A biaxial molecular magnet of spin 10 in a tilted field: bounds from sums of squares

A giant spin has the anisotropy D S_z² + E′(S_x² − S_y²), with D = −1 and E′ = −0.2, so that z is its easy axis and y its hard one. The Zeeman field is (50, 0, 2). On the 21 states of S = 10, with [S_x, S_y] = iS_z,
H = −0.2 S_x² + 0.2 S_y² − S_z² − 50 S_x − 2 S_z.
Bound the lowest eigenvalue E.

Bounds are rounded outwards (lower ones down, upper ones up). Gaps and percentages come from the printed numbers, unless stated otherwise.

A coherent state along the unit vector n has ⟨S_x²⟩ = 95 n_x² + 5, so ⟨H⟩ = −19 n_x² + 19 n_y² − 95 n_z² − 500 n_x − 20 n_z − 5. At n = (√0.9964, 0, 0.06), E ≤ −524.572. At the unrounded minimum the curvatures of ⟨H⟩/S are 34.93 and 57.68, so harmonic fluctuations would lower its −524.5740 by (√57.68 − √34.93)²/4, to −525.2834 (uncertified). With m the projection on the unrounded best n, the states m = 9 and 8 lie 46.3 and 93.0 above m = 10, and |⟨10|H|8⟩| ≈ 8.25. Mixing m ≥ 8 gives E ≤ −525.3005, m ≥ 6 gives E ≤ −525.3143 and m ≥ 2 gives E ≤ −525.3144.

Berezin–Lieb. H is an integral over coherent-state projectors, which resolve the identity, of a function found by S_x → 11 n_x and S_x² → 11·11.5 n_x² − 5.5. So E is at least that function's minimum on the sphere. The function is −25.3 n_x² + 25.3 n_y² − 126.5 n_z² − 550 n_x − 22 n_z + 5.5. Adding 301.07 (n² − 1) and completing squares, E ≥ 5.5 − 301.07 − 275²/275.77 − 11²/174.57 ≥ −570.496.

Real squares. Adding 2.6 times the Casimir S_x² + S_y² + S_z² = 110 gives H + 286 = 2.4 S_x² + 2.8 S_y² + 1.6 S_z² − 50 S_x − 2 S_z. Completing each square, E ≥ −286 − 25²/2.4 − 1²/1.6 ≥ −547.042. Equality would need the sharp values S_x ≈ 10.4, S_y = 0 and S_z = 0.625, against ΔS_y ΔS_z ≥ |⟨S_x⟩|/2 ≈ 5.2.

Complex squares are positive too, and bring in the commutators:
A = 2.402 S_x + 0.182 iS_y − 23.9435, A†A = 5.769604 S_x² + 0.033124 S_y² − 115.024574 S_x − 0.437164 S_z + 573.29119225,
B = 1.602 S_z − 2.113 iS_y − 0.909, B†B = 4.464769 S_y² + 2.566404 S_z² − 3.385026 S_x − 2.912436 S_z + 0.826281.
With 2.602 times the Casimir,
H + 286.22 = 2.402 S_x² + 2.802 S_y² + 1.602 S_z² − 50 S_x − 2 S_z = A†A/2.402 + B†B/1.602 + r S_y² − 23.9435²/2.402 − 0.909²/1.602,
where r = 2.802 − 0.182²/2.402 − 2.113²/1.602 ≈ 0.0012 > 0. So E ≥ −286.22 − 23.9435²/2.402 − 0.909²/1.602 ≥ −525.409.

Diagonalization gives E ≤ −525.314489, which is about 0.740 below the best coherent state's −524.5740. Gaps are shares of that 0.740. The ground state's unrounded moments give ⟨A†A/2.402⟩ ≈ 0.079, ⟨B†B/1.602⟩ ≈ 0.010 and ⟨r S_y²⟩ ≈ 0.0047. The harmonic estimate is too high by 4.2%. The best sums of squares of polynomials of degree d in the spin give these bounds, beside the (uncertified) moments of their dual solutions. Each row has its own certificate, which isn't printed, so d = 1 can beat the rounded squares above.
d | operators | E ≥ | gap | ⟨S_x²⟩ | ⟨S_y²⟩ | ⟨S_z²⟩ | ⟨S_x⟩ | ⟨S_z⟩ | time
1 | 4 | −525.403612 | 12% | 99.33 | 3.78 | 6.90 | 9.97 | 0.57 | 20 ms
2 | 9 | −525.314490 | 0.00014% | 99.40 | 3.90 | 6.70 | 9.97 | 0.57 | 60 ms
exact | – | −525.314490 | – | 99.40 | 3.90 | 6.70 | 9.97 | 0.57 | –

For other spins, with the linear terms multiplied by S/10, the energy, that scale and each method's gap are below. The row S = 10 uses the figures above, and the others unrounded ones.
S | E ≤ | scale | Berezin–Lieb | real squares | d = 1 | d = 2
5/2 | −33.683 | 0.150 | 7442% | 3386% | 57% | ≤0.01%
5 | −132.486 | 0.346 | 6505% | 3066% | 25% | ≤0.01%
10 | −525.314 | 0.740 | 6106% | 2936% | 12% | 0.00014%
20 | −2091.853 | 1.53 | 5913% | 2873% | 5.9% | ≤0.01%
40 | −8348.456 | 3.11 | 5822% | 2844% | 2.9% | ≤0.01%